Bounding an observable with 2-RDM conditions: 6 electrons in 7 orbitals of the triplet [CH][AlH2]

The triplet CH₃Al (SMILES [CH][AlH2]). It lies in the yz plane. Bond lengths in Å: C–Al 1.91; C–H3 1.08. We keep 6 electrons in 7 localized ROHF/cc-pVDZ orbitals of the triplet, and freeze the other 16. Filled in the mean field: 1 = σ(C–H3), 2 = σ(C–Al). Half filled: 3 = px(C), 4 = py(C). Empty: 5 = px(Al), 6 = σ*(C–Al), 7 = σ*(C–H3).

H = Σ h_pq E_pq + ½ Σ (pq|rs)(E_pq E_rs − δ_qr E_ps), where E_pq = a_p†a_q + b_p†b_q, and a and b annihilate up and down electrons. Our bounds are for this finite model, defined by these rounded integrals, with h_pq = h_qp, (pq|rs) = (qp|rs) = (rs|pq) and all others zero. Repulsion integrals under 8 were replaced by their mean field. All energies are in millihartree.
h11 = −3033, h22 = −2920, h33 = −2572, h44 = −2615, h55 = −1381, h66 = −1615, h77 = −2138, h12 = −167, h16 = 32, h17 = −367, h26 = −449, h27 = 18, h35 = 359, h67 = 1
(11|11) = 699, (11|22) = 379, (11|33) = 446, (11|44) = 463, (11|55) = 218, (11|66) = 277, (11|77) = 648, (22|22) = 612, (22|33) = 481, (22|44) = 488, (22|55) = 294, (22|66) = 419, (22|77) = 397, (33|33) = 494, (33|44) = 458, (33|55) = 265, (33|66) = 342, (33|77) = 437, (44|44) = 521, (44|55) = 250, (44|66) = 344, (44|77) = 453, (55|55) = 304, (55|66) = 285, (55|77) = 216, (66|66) = 349, (66|77) = 286, (77|77) = 658
(12|12) = 9, (13|13) = 38, (14|14) = 41, (15|15) = 8, (17|17) = 153, (23|23) = 74, (24|24) = 73, (25|25) = 10, (26|26) = 81, (27|27) = 26, (34|34) = 24, (35|35) = 41, (36|36) = 18, (37|37) = 22, (46|46) = 17, (47|47) = 25, (56|56) = 22, (67|67) = 9
(11|12) = 17, (11|16) = −28, (11|17) = 13, (11|26) = 80, (11|27) = 39, (11|35) = −94, (11|67) = −16, (22|17) = 97, (22|26) = 110, (22|27) = −58, (22|35) = −60, (22|67) = −34, (33|12) = 20, (33|17) = 95, (33|26) = 93, (33|35) = −84, (33|67) = −19, (44|12) = 22, (44|17) = 100, (44|26) = 101, (44|35) = −78, (44|67) = −20, (55|16) = 9, (55|17) = 37, (55|27) = −16, (55|35) = 10, (66|17) = 62, (66|26) = 45, (66|27) = −35, (66|35) = −20, (66|67) = −19, (77|12) = 11, (77|16) = −24, (77|17) = −10, (77|26) = 91, (77|27) = 30, (77|35) = −91, (77|67) = −20
(12|17) = 19, (12|27) = 9, (12|35) = −11, (13|15) = −16, (13|23) = 29, (13|25) = −9, (13|37) = 24, (13|57) = −12, (14|24) = 31, (14|46) = 8, (14|47) = 27, (15|23) = −16, (15|37) = −11, (16|26) = −8, (17|26) = 35, (17|27) = −14, (17|35) = −29, (17|67) = −15, (23|25) = −8, (23|36) = 15, (23|37) = 18, (23|56) = −27, (23|57) = −11, (24|46) = 19, (24|47) = 20, (25|36) = −12, (26|27) = −11, (26|35) = −43, (26|67) = −20, (27|67) = 9, (37|57) = −10

We want two-sided bounds on A = E53, the one-electron density matrix element between px(C) and px(Al), in the lowest triplet. Which conditions matter for it? The variational 2-RDM (two-electron reduced density matrix) lower bound, or bootstrap, is a semidefinite program. Its unknowns are the one- and two-body moments (expectation values), and it minimizes ⟨H⟩ under conditions that the true state meets. The moments that it finds, the minimizer, need not be those of any state. They can be taken real, and averaged over spin rotations and the changes of orbitals' signs that leave H unchanged. For an open shell, averaging over rotations makes the program smaller but the bound weaker. We start with the sum rules ⟨N⟩ = 6, ⟨E_pq N⟩ = 6⟨E_pq⟩ and ⟨S²⟩ = 2, and with ⟨O†O⟩ ≥ 0 for every O that removes two electrons (the P condition), adds two (Q) or moves one (G). To bound A, we minimize ⟨A⟩ or ⟨−A⟩ instead, with the ceiling ⟨H⟩ ≤ −10348.54, which is just above the energy of CI in the configurations 2211000, 0211002, 1211001, 2111010, 2011020, 2101110, 2111001 and 1111011. We build several such CI states with the help of the exact eigenvector, and pick one with a small error. At each step we try further conditions, going on to larger ones, up to a limit, if none gains much. We shortlist them by their results, and from that list keep the cheapest that narrows the range at least three quarters as much as the best. Tables also give the gain in the energy bound.

For orbital 1, say, α1 = a1†a1, β1 = b1†b1, α1′ = 1 − α1, n1 = E11, m1 = 2 − n1, q1 = n1 − 1, S1 is its spin, and s1 projects on single occupation. A configuration lists the number of electrons in each orbital. We compare with a trial state, here the lowest triplet eigenvector, at −10351.808. Its main configurations, with their weights rounded down, are 2211000 97.4%, 0211002 0.74%, 1211001 0.40%, 2111010 0.29%, 2011020 0.29%, 2101110 0.25%. Numbers are computed in floating point unless they are called proved. Proved bounds are rounded outwards. Unproved energies and gains can be off by 1 in their last digit, as we round them so that they add up. Working uses the printed numbers, an expectation value given without working uses the unrounded moments, and a 0 may be a small number rounded.

The trial state has ⟨A⟩ = 0.0257. Adding λA to H, made Hermitian, would change its energy by λ⟨A⟩ − ½χλ² to second order, with χ = 1.96 per hartree. So actual states with a small extra energy g can shift ⟨A⟩ by about √(2χg). P, Q and G bound the energy by −10363.940, which is g = 15.400 below the ceiling, and that suggests a range of ±0.2457. Diagonalizing H + λA for all λ shows that actual triplet states within that g shift it by −0.2410 and +0.2349 at most.

Step 1. The range is −0.2034 to 0.2698, a width of 0.4732. We always look at the end that is further from the trial state's value. Here that is the upper end, the minimizer of ⟨−A⟩. We show a few of the moments, rounded, in units of 10⁻⁴. We mostly pick ones that differ a lot from the trial state's, or that A or a test below depends on.
moment | meaning | trial state | minimizer
n5 | electrons in px(Al) | 49 | 957
s3 | px(C) singly occupied | 9953 | 9135
m1n7 | holes in σ(C–H3) times electrons in σ*(C–H3) | 366 | 531
S3·S6 | spin correlation of px(C) and σ*(C–Al) | −10 | 38
E53 | an electron from px(C) to px(Al) | 257 | 2698
E62 | an electron from σ(C–Al) to σ*(C–Al) | −108 | 371
E53m3 | an electron from px(C) to px(Al), times holes in px(C) | 258 | 2704
Against the trial state, the minimizer changes the terms of H that move no electrons by +36.78. Among the others, it saves most on moving an electron from σ(C–Al) to σ*(C–Al) (−5.41), then a pair from σ(C–H3) to σ*(C–H3) (−4.42), then two electrons from σ(C–Al) and px(C) to px(Al) and σ*(C–Al) (−3.99).

In the first two steps we search separately for broken equations ⟨[H, E_pq]⟩ = 0, and may reserve a numbered test for one of them, even if other kinds of test promise more. To find the other numbered tests, we scan thousands of simple inequalities at the minimizer, and pick a few that it breaks, favouring short ones with a large estimated gain.

(1) An eigenstate's energy doesn't change to first order when px(Al) is rotated into px(C), so ⟨[H, E35]⟩ = 0. We write out the commutator's largest terms, with the moments as plain numbers, and add the others last.
⟨[H, E35]⟩ = ⟨87 − 84 s3 − 147 E53m3 − 100 E53 + 93 E62E53 + 87 q3 + 24 E43E54 + …⟩ = 87 − 84(0.9135) − 147(0.2704) − 100(0.2698) + 93(0.1154) + 87(−0.0823) + 24(−0.2707) + (−0.8) ≈ −60.19, which is impossible.

Erdahl's T1 condition is ⟨O†O + OO†⟩ ≥ 0 for any sum O of products of three annihilators. The three-body terms cancel.
(2) This tests the amplitude for moving an electron from σ(C–H3) to σ*(C–H3) with the T1 operators u = a1b4a7, v = b2a4a7 and w = a1b1a4, writing (u,v) for ⟨u†v + vu†⟩.
(u,u) = ⟨α1β4α7 + α1′β4′α7′⟩ = ⟨α1′ − α1′β4 − α1′α7 + β4α7⟩ = 139 − 70 − 133 + 74 = 10
(v,v) = ⟨β2α4α7 + β2′α4′α7′⟩ = ⟨β2′ − β2′α4 − β2′α7 + α4α7⟩ = 136 − 62 − 53 + 59 = 80
(w,w) = ⟨α1β1α4 + α1′β1′α4′⟩ = ⟨α4 + α1′β1′ − α1′α4 − β1′α4⟩ = 4977 + 137 − 69 − 70 = 4975
(u,v) = ⟨−a4†b2†b4a1⟩ = −47
(u,w) = ⟨a7†b4†b1a4⟩ = −331
(v,w) = ⟨a7†b2†b1a1⟩ = 3
For O = 14u + 6v + w, (O,O) = 196(10) + 36(80) + 4975 + 168(−47) + 28(−331) + 12(3) = −7313, which is impossible. The trial state gives 6819.

(3) The spin of px(C) can couple to σ*(C–Al) only while that holds one electron, and S3·S6 is −¾ in a singlet and ¼ in a triplet. So S3·S6 ≤ ¼ s6.
⟨¼ s6 − S3·S6⟩ = ¼(87) − 38 = −16.25, which is impossible. The trial state gives 26.9.

T2 is like T1, but for products of a creator followed by two annihilators. Three sets in braces give the orbitals for each of O's three factors. Doublet or quartet limits O to that spin. We can ask that a few orbitals have a positive reduced density matrix, with only the electron numbers and spins that the other orbitals can complete. Its higher moments are new unknowns, shared with any other condition on those orbitals. The Brillouin conditions are ⟨[H, E_pq]⟩ = 0, which holds in any eigenstate.
A condition's cost is its number of Lagrange multipliers: one for an equation or inequality, and r(r + 1)/2 for each spin block with r rows, which makes 3724 for P, Q and G.
To search for good orbitals for a type of condition, we estimate the gains of many choices for the end that we look at, solve with up to three of the most promising, and list the best for that end. Other candidates may just take the orbitals of a numbered test. In all we solve with 13 conditions, and list 9.
condition | cost | energy gain | least ⟨A⟩ | greatest ⟨A⟩ | width
(2) alone | 1 | 0.637 | −0.1990 | 0.2656 | 0.4646
(1) alone | 1 | 0.000 | −0.0740 | 0.1474 | 0.2214
(3) alone | 1 | 0.005 | −0.2034 | 0.2692 | 0.4726
density matrix of {3,6} | 15 | 0.005 | −0.2034 | 0.2692 | 0.4726
Brillouin conditions | 21 | 0.000 | −0.0662 | 0.1352 | 0.2014
density matrix of {1,2,7} | 104 | 2.239 | −0.1871 | 0.2552 | 0.4423
quartet T2 on {1,2,7}†{1,6,7}{2,6,7} | 171 | 1.219 | −0.1925 | 0.2623 | 0.4548
density matrices of {1,2,4}, {1,2,7} and {1,4,7} | 312 | 3.331 | −0.1773 | 0.2443 | 0.4216
T2 on {1,2,7}†{4}{1,2,6,7} | 378 | 3.289 | −0.1785 | 0.2433 | 0.4218
The Brillouin conditions close 0% of the energy gap, but 57% of the range. We keep (1) alone.

Step 2. We look at the upper end, the minimizer of ⟨−A⟩. The unit is now 10⁻³.
moment | meaning | trial state | minimizer
s3 | px(C) singly occupied | 995 | 943
m2n5 | holes in σ(C–Al) times electrons in px(Al) | 4 | 42
E53 | an electron from px(C) to px(Al) | 26 | 147
E62 | an electron from σ(C–Al) to σ*(C–Al) | −11 | 81
E62E53 | electrons from σ(C–Al) to σ*(C–Al) and from px(C) to px(Al) | 67 | 167

(4) An eigenstate's energy doesn't change to first order when σ*(C–Al) is rotated into σ(C–Al), so ⟨[H, E26]⟩ = 0.
⟨[H, E26]⟩ = ⟨−796 E62 + 133 E53 + 65 E62² − 40 E62E53 + 56 E42E64 + 160 m1 − 173 n7 + …⟩ = −796(0.0814) + 133(0.1474) + 65(−0.1058) − 40(0.1666) + 56(−0.1101) + 160(0.0343) − 173(0.0304) + 1.48 ≈ −63.19, which is impossible.

(5) X = β3 + β5 + α6 − α2′ takes integer values, so X(X − 1) ≥ 0.
⟨½X(X − 1)⟩ = ⟨α2′ − α2′β3 − α2′β5 − α2′α6 + β3β5 + β3α6 + β5α6⟩ = 23 − 12 − 12 − 14 + 1 + 3 + 7 = −4, which is impossible. The trial state gives 2.2.

T2′ extends T2 by letting each of its two squares add its own single annihilators, on any of the same orbitals, to O. Braces limit O to some orbitals.
We solve with 17 conditions, and list 9.
condition | cost | energy gain | least ⟨A⟩ | greatest ⟨A⟩ | width
(5) alone | 1 | 0.000 | −0.0740 | 0.1465 | 0.2205
(4) alone | 1 | 0.000 | −0.0692 | 0.1381 | 0.2073
Brillouin conditions | 21 | 0.000 | −0.0662 | 0.1352 | 0.2014
density matrix of {1,2,7} | 104 | 2.239 | −0.0642 | 0.1375 | 0.2017
T1 on {1,2,4,7} | 220 | 2.053 | −0.0643 | 0.1419 | 0.2062
T2′ on {1,2,7} | 606 | 1.536 | −0.0667 | 0.1416 | 0.2083
T2 on {1,2,6,7}†{4}{1,2,6,7} | 664 | 4.274 | −0.0563 | 0.1265 | 0.1828
quartet T2 on {1,2,4,7}†{1,4,6,7}{2,4,6,7} | 820 | 2.283 | −0.0652 | 0.1360 | 0.2012
T1 on {1,2,4,6,7} | 875 | 4.511 | −0.0511 | 0.1334 | 0.1845
The Brillouin conditions close 0% of the energy gap, and 9% of the range. We keep T2 on {1,2,6,7}†{4}{1,2,6,7}.

Step 3. We look at the upper end, the minimizer of ⟨−A⟩. The unit is now 10⁻⁴.
moment | meaning | trial state | minimizer
n5 | electrons in px(Al) | 49 | 409
s3 | px(C) singly occupied | 9953 | 9615
S4·S5 | spin correlation of py(C) and px(Al) | 10 | 77
E53 | an electron from px(C) to px(Al) | 257 | 1265
E62E53 | electrons from σ(C–Al) to σ*(C–Al) and from px(C) to px(Al) | 665 | 1548

(6) Let T = S3 + S5, the spin of px(C) and px(Al), and R = S − T. They must couple to spin 1, so T·S = ½(S² + T² − R²) is 0 if T² = 0, and otherwise has these ranges: T² = ¾, −½ to 1; T² = 2, −1 to 2. So 4 T² − 3 T·S ≥ 0.
⟨T²⟩ = ⟨¾ s3 + ¾ s5 + 2 S3·S5⟩ = ¾(9615) + ¾(263) + 2(−50) = 7308.5
⟨T·R⟩ = ⟨S1·S3 + S2·S3 + S3·S4 + S3·S6 + S3·S7 + S1·S5 + S2·S5 + S4·S5 + S5·S6 + S5·S7⟩ = 7 + 22 + 2429 + 40 + 20 + 7 + 41 + 77 + (−43) + (−10) = 2590
With T·S = T² + T·R, ⟨4 T² − 3 T·S⟩ = ⟨T² − 3 T·R⟩ = 7308.5 − 3(2590) = −461.5, which is impossible. The trial state gives 123.

(7) While px(C) holds one electron, the other orbitals have spin ½ or 3/2, to make 1 in all. Then S3·S = ½(S² + S3² − (S − S3)²) is 1 or −½. So S3·S ≤ s3.
⟨S3·S⟩ = ⟨¾ s3 + S1·S3 + S2·S3 + S3·S4 + S3·S5 + S3·S6 + S3·S7⟩ = ¾(9615) + 7 + 22 + 2429 + (−50) + 40 + 20 ≈ 9679
⟨s3 − S3·S⟩ = 9615 − 9679 = −64, which is impossible. The trial state gives 34.

We solve with 29 conditions, and list 10. From a long list like this one we also drop some at random, but never the best of all for that end.
condition | cost | energy gain | least ⟨A⟩ | greatest ⟨A⟩ | width
(7) alone | 1 | 0.000 | −0.0563 | 0.1259 | 0.1822
(6) alone | 1 | 0.000 | −0.0563 | 0.1242 | 0.1805
(7) for every choice of orbitals | 7 | 0.000 | −0.0558 | 0.1259 | 0.1817
(6) for every choice of orbitals | 21 | 0.000 | −0.0563 | 0.1242 | 0.1805
Brillouin conditions | 21 | 0.000 | −0.0488 | 0.1161 | 0.1649
T1 on {1,2,3}{1,2,3,5}{1,2,3,6,7} | 1264 | 2.221 | −0.0474 | 0.1104 | 0.1578
T2 on {3,5,7}†{6,7}{1,2,5,7} | 1266 | 0.659 | −0.0516 | 0.1206 | 0.1722
T1 on {1,2,3,5,6,7} | 2695 | 4.333 | −0.0338 | 0.0999 | 0.1337
T2′ on {1,2,6,7} | 2928 | 2.398 | −0.0415 | 0.1140 | 0.1555
T2 on {1,2,3,5,6,7}†{1,3}{1,3,5,7} | 3093 | 1.627 | −0.0491 | 0.1180 | 0.1671
We keep T1 on {1,2,3,5,6,7}.

Step 4. We look at the upper end, the minimizer of ⟨−A⟩.
moment | meaning | trial state | minimizer
n5 | electrons in px(Al) | 49 | 273
s3 | px(C) singly occupied | 9953 | 9719
E53 | an electron from px(C) to px(Al) | 257 | 999
E24E74 | electrons from py(C) to σ(C–Al) and from py(C) to σ*(C–H3) | 0 | −71
E62E53 | electrons from σ(C–Al) to σ*(C–Al) and from px(C) to px(Al) | 665 | 1305

(8) This tests the amplitude for moving two electrons from py(C) to σ(C–Al) and σ*(C–H3) with the T2 operators u = b7†b2a7, v = b7†a4b4 and w = β7a2.
(u,u) = ⟨β2α7β7′ + β2′α7′β7⟩ = ⟨α7 − β2′α7 + β2′β7 − α7β7⟩ = 122 − 34 + 25 − 90 = 23
(v,v) = ⟨α4β4β7′ + α4′β4′β7⟩ = ⟨β7 + α4β4 − α4β7 − β4β7⟩ = 122 + 38 − 79 − 70 = 11
(w,w) = ⟨α2β7 + α2′β7⟩ = ⟨β7⟩ = 122
(u,v) = ⟨−a7†b2†b4a4⟩ = 35
(u,w) = ⟨a2†b7†b2a7⟩ = −9
(v,w) = ⟨−a2†b7†b4a4⟩ = 35
For O = 2u − 2v + w, (O,O) = 4(23) + 4(11) + 122 − 8(35) + 4(−9) − 4(35) = −198, which is impossible. The trial state gives 240.

(9) The spin of py(C) can couple to px(C) only while that holds one electron. So S3·S4 ≤ ¼ s3.
⟨¼ s3 − S3·S4⟩ = ¼(9719) − 2466 ≈ −36, which is impossible. The trial state gives 0.6.

A triangle inequality says that the probabilities of an occupation pattern on three spin orbitals and of its opposite have a nonnegative sum.
We solve with 28 conditions, and list 10.
condition | cost | energy gain | least ⟨A⟩ | greatest ⟨A⟩ | width
(9) alone | 1 | 0.018 | −0.0338 | 0.0984 | 0.1322
density matrix of {3,4} | 15 | 0.029 | −0.0336 | 0.0984 | 0.1320
Brillouin conditions | 21 | 0.000 | −0.0274 | 0.0904 | 0.1178
density matrix of {2,4,7} | 104 | 0.064 | −0.0334 | 0.0992 | 0.1326
density matrix of {3,4,5} | 104 | 0.131 | −0.0333 | 0.0968 | 0.1301
all triangle inequalities | 728 | 0.000 | −0.0338 | 0.0999 | 0.1337
T2′ on {2,3,4,5}†{4}{2,3,4,5} | 744 | 0.061 | −0.0334 | 0.0971 | 0.1305
T1 on {1,3,4}{4,5,7}{2,4,6,7} | 1816 | 0.304 | −0.0324 | 0.0955 | 0.1279
T1 on {1,2,3,4,5,6} | 2695 | 0.238 | −0.0325 | 0.0960 | 0.1285
all of T1 | 6958 | 0.615 | −0.0299 | 0.0934 | 0.1233
We keep the Brillouin conditions.

Step 5. We look at the upper end, the minimizer of ⟨−A⟩.
moment | meaning | trial state | minimizer
n5 | electrons in px(Al) | 49 | 279
s3 | px(C) singly occupied | 9953 | 9699
S4·S5 | spin correlation of py(C) and px(Al) | 10 | 67
E53 | an electron from px(C) to px(Al) | 257 | 904
E62E53 | electrons from σ(C–Al) to σ*(C–Al) and from px(C) to px(Al) | 665 | 1363

(10) The spin of py(C) can couple to px(Al) only while that holds one electron. So S4·S5 ≤ ¼ s5.
⟨¼ s5 − S4·S5⟩ = ¼(179) − 67 = −22.25, which is impossible. The trial state gives 1.6.

We solve with 21 conditions, and list 10.
condition | cost | energy gain | least ⟨A⟩ | greatest ⟨A⟩ | width
(10) alone | 1 | 0.000 | −0.0274 | 0.0899 | 0.1173
density matrix of {4,5} | 15 | 0.000 | −0.0274 | 0.0899 | 0.1173
density matrix of {3,4,5} | 104 | 0.131 | −0.0268 | 0.0868 | 0.1136
density matrices of {1,3,4}, {3,4,5} and {3,4,7} | 312 | 0.152 | −0.0266 | 0.0868 | 0.1134
T2′ on {3,4,5} | 606 | 0.063 | −0.0269 | 0.0873 | 0.1142
density matrix of {2,3,4,5} | 878 | 0.232 | −0.0262 | 0.0863 | 0.1125
density matrices of {2,3,4,5} and {3,4,5,6} | 1756 | 0.266 | −0.0261 | 0.0863 | 0.1124
all of T1 | 6958 | 0.615 | −0.0237 | 0.0837 | 0.1074
quartet T2 | 10878 | 0.176 | −0.0271 | 0.0863 | 0.1134
T2 on {1,2,3,4,5,6,7}†{3,4,5}{1,2,4,7} | 16044 | 0.364 | −0.0259 | 0.0853 | 0.1112
We keep all of T1.

Step 6. We look at the upper end, the minimizer of ⟨−A⟩.
moment | meaning | trial state | minimizer
n5 | electrons in px(Al) | 49 | 259
s3 | px(C) singly occupied | 9953 | 9746
E53 | an electron from px(C) to px(Al) | 257 | 837
E51E73 | electrons from σ(C–H3) to px(Al) and from px(C) to σ*(C–H3) | 2 | 260
E62E53 | electrons from σ(C–Al) to σ*(C–Al) and from px(C) to px(Al) | 665 | 1304

The stability condition is ⟨[O†, [H, O]]⟩ ≥ 0 for every combination O of the E_pq, which keeps N and S and so can't lower the energy.
We solve with 9 conditions, and list 7.
condition | cost | energy gain | least ⟨A⟩ | greatest ⟨A⟩ | width
all triangle inequalities | 728 | 0.000 | −0.0237 | 0.0837 | 0.1074
density matrix of {1,2,6,7} | 878 | 0.817 | −0.0191 | 0.0795 | 0.0986
stability condition | 1225 | 0.000 | −0.0237 | 0.0837 | 0.1074
density matrices of {1,2,6,7} and {2,3,5,6} | 1756 | 0.927 | −0.0186 | 0.0770 | 0.0956
doublet T2 on {3,5,6}†{1,2,3,5}{3,5,6,7} | 3570 | 0.033 | −0.0237 | 0.0832 | 0.1069
quartet T2 on {1,2,3,5,6,7} | 4095 | 0.013 | −0.0236 | 0.0834 | 0.1070
quartet T2 | 10878 | 0.114 | −0.0236 | 0.0817 | 0.1053
We keep the density matrices of {1,2,6,7} and {2,3,5,6}.

For comparison, we add whole conditions to P, Q and G in place of ours.
condition | cost | energy gap | width | width with the Brillouin conditions too
all of T1 | 6958 | 3.122 | 0.3112 | 0.1108
all of T2′ | 74781 | 0.370 | 0.2363 | 0.0768

For the member of the multiplet with Sz = S, which S₊ annihilates, instead of the average over rotations, P, Q and G alone would cost 10675 and leave an energy gap of 3.242.

For the conditions that we kept, the Lagrange multipliers write A and −A as constants plus terms with nonnegative expectation values (sum-of-squares certificates, too long to print). Rounding them and the trial state, checking in exact arithmetic and rounding the result outwards proves −0.0186 ≤ ⟨A⟩ ≤ 0.0771.